Lehmann's bounds on three ¹A₁ levels of Be₃¹⁰⁺ (isosceles triangle with apex angle 90°, R = 0.8 bohr)

Two electrons move in the continuum around fixed nuclei: Be(1) and Be(3) are each a distance R from Be(2), at an angle of 90°, where R = 0.8. In atomic units Ĥ = h₁ + h₂ + 1/r₁₂, with h = −∇²/2 − 4/r_Be(1) − 4/r_Be(2) − 4/r_Be(3). Energies omit the nuclear repulsion, 2·16/0.8 + 16/1.1314 ≈ 54.142. The point group is C2v, with Be(1) at (0, 0.57, −0.19), Be(2) at (0, 0, 0.38) and Be(3) at (0, −0.57, −0.19). In the sector ¹A₁ (totally symmetric), the levels are E₀ ≤ E₁ ≤ …, with each multiplet counted once. Enclose the lowest few together.

Energy bounds are rounded outwards (lower ones and ρ down, upper ones up), and certified gaps are rounded up. Heights above E₀ and their percentages come from the printed bounds.

The states of h below −3.61 are counted by the eigenvalues above 1 of its Birman–Schwinger kernel. Expanding that in 1950 Sturmians, with a bound on the rest, shows that eigenvalue number 29 is at most 0.964, so there are only 28: 12×a₁ + 7×b₂ + 6×b₁ + 3×a₂. Gaussian orbitals |i⟩ approximate those, and 2×b₁ + 4×a₁ + 3×b₂ + a₂ more allow for correlation. Bounds on their residuals prove h ≥ Σ eᵢ|i⟩⟨i| − 3.61(1 − P), where P projects on all 38. These are the main ones used below, with their radius about the centre of charge, their mean inverse distance from each kind of centre (which shows where they sit) and their e:

orbital | √⟨r²⟩ | ⟨1/r_Be(1)⟩ | ⟨1/r_Be(2)⟩ | e
1a₁ | 0.530 | 1.76 | 3.04 | −19.138
1b₂ | 0.689 | 2.61 | 1.31 | −16.029
2a₁ | 0.660 | 2.02 | 2.69 | −14.923
3a₁ | 0.89 | 1.41 | 1.27 | −9.251
4a₁ | 1.1 | 1.06 | 1.07 | −8.031
5a₁ | 1.1 | 1.05 | 1.34 | −7.060

Without repulsion a configuration has its bare energy, the sum of its e. A state with an electron outside P is only known to lie above −19.138 − 3.61 = −22.748, a ceiling on every bound from these orbitals. Bazley's projection restores part of the repulsion: by Cauchy–Schwarz, 1/r₁₂ is at least the operator that is (Q r₁₂ Q)⁻¹ on a set Q of configurations and 0 elsewhere, so that replacement lowers every level.

Alone in Q, a configuration is lifted by 1/⟨r₁₂⟩, which is less than its true ⟨1/r₁₂⟩, while the others stay at their bare energies. The lowest few are:

sector | configuration | bare | ⟨r₁₂⟩ | bare + 1/⟨r₁₂⟩ | ⟨1/r₁₂⟩
¹A₁ | (1a₁)² | −19.138 − 19.138 = −38.276 | 0.6628 | −36.77 | 2.01
¹A₁ | 1a₁ 2a₁ | −19.138 − 14.923 = −34.061 | 0.6532 | −32.53 | 2.26
¹A₁ | (1b₂)² | −16.029 − 16.029 = −32.058 | 0.8434 | −30.87 | 1.83
¹A₁ | (2a₁)² | −14.923 − 14.923 = −29.846 | 0.8472 | −28.67 | 1.70
¹A₁ | 1a₁ 3a₁ | −19.138 − 9.251 = −28.389 | 0.9339 | −27.32 | 1.44
¹A₁ | 1a₁ 4a₁ | −19.138 − 8.031 = −27.169 | 1.175 | −26.32 | 1.10
¹A₁ | 1a₁ 5a₁ | −19.138 − 7.060 = −26.198 | 1.130 | −25.31 | 1.19

That projection supplies a ρ ≤ Eₙ. Take the lowest n Ritz functions ψ of K correlated Gaussians, with upper bounds λ and residuals r = (Ĥ − λ)ψ. If their matrix of (Ĥ − x)(Ĥ − ρ) has k negative eigenvalues, then at least k levels lie between x and ρ, so Eₙ₋ₖ > x. That is Lehmann's bound. Even with half its kinetic energy, h is certified to stay above −29. So with T the electrons' kinetic energy and any s > 0, Ĥ + c ≥ (T + s)/2 for c = 58 + s/2. Dividing the product by Ĥ + c gives a weighted bound, in which (ρ + c)μ takes the place of ‖r‖² when x is near λ, for a certified μ ≥ 2⟨r|(T + s)⁻¹|r⟩. For comparison, "one by one" estimates the gap from applying that to single functions from the top down, each taking as its ρ the better of the result for the level above and Bazley's bound on it.

¹A₁ has 16·17/2 (a₁⊗a₁) + 10·11/2 (b₂⊗b₂) + 8·9/2 (b₁⊗b₁) + 4·5/2 (a₂⊗a₂) = 237 configurations. With Q made from the lowest orbitals:

orbitals | size of Q | E₀ ≥ | E₁ ≥ | E₂ ≥ | E₃ ≥
1 | 1 | −36.768 | −34.061 | −32.058 | −29.846
2 | 2 | −36.723 | −34.061 | −30.817 | −29.846
3 | 4 | −36.644 | −32.402 | −30.624 | −28.505
4 | 5 | −36.637 | −32.402 | −30.624 | −28.504
6 | 10 | −36.616 | −32.390 | −30.571 | −28.478
9 | 20 | −36.591 | −32.356 | −30.550 | −28.449
13 | 34 | −36.578 | −32.327 | −30.525 | −28.426
28 | 133 | −36.562 | −32.301 | −30.494 | −28.394
33 | 184 | −36.528 | −32.261 | −30.453 | −28.322
38 | 237 | −36.487 | −32.181 | −30.375 | −28.261

Take n = 3, ρ = −28.261, s = 10 and c = 63. In brackets is each Ritz value's gap to its weighted lower bound, with both rounded outwards:

K | λ₀ | λ₁ | λ₂ | seconds
12 | −36.234 (1.400) | −31.845 (3.911) | −30.024 (4.770) | 0.8
24 | −36.346 (0.403) | −31.974 (0.924) | −30.162 (1.761) | 1.8
48 | −36.382 (0.072) | −32.014 (0.197) | −30.204 (0.384) | 4.3
96 | −36.388 (0.013) | −32.022 (0.030) | −30.212 (0.059) | 13
192 | −36.3894 (0.0014) | −32.0232 (0.0036) | −30.2133 (0.0079) | 48
384 | −36.38950 (0.00014) | −32.02341 (0.00042) | −30.21350 (0.00085) | 200

At K = 384, the certified gaps compare with the estimates from the matrix's diagonal alone:

level | ‖r‖²/(ρ − λ) | unweighted gap | μ(ρ + c)/(ρ − λ) | weighted gap | one by one
E₀ | 1.82/8.12850 ≈ 0.22 | 0.23 | 3.04×10⁻⁵·34.739/8.12850 ≈ 0.00013 | 0.00014 | 0.00022
E₁ | 2.23/3.76241 ≈ 0.59 | 0.60 | 4.39×10⁻⁵·34.739/3.76241 ≈ 0.00041 | 0.00042 | 0.00080
E₂ | 2.66/1.95250 ≈ 1.4 | 1.4 | 4.69×10⁻⁵·34.739/1.95250 ≈ 0.00083 | 0.00085 | 0.00083

level | leading configurations (uncertified) | best enclosure | height above E₀
E₀ | (1a₁)² 98% | [−36.38964, −36.38950] | —
E₁ | 1a₁ 2a₁ 88%, (1b₂)² 8% | [−32.02383, −32.02341] | [4.36567, 4.36623] (±0.0064%)
E₂ | (1b₂)² 85%, 1a₁ 2a₁ 9% | [−30.21435, −30.21350] | [6.17515, 6.17614] (±0.0080%)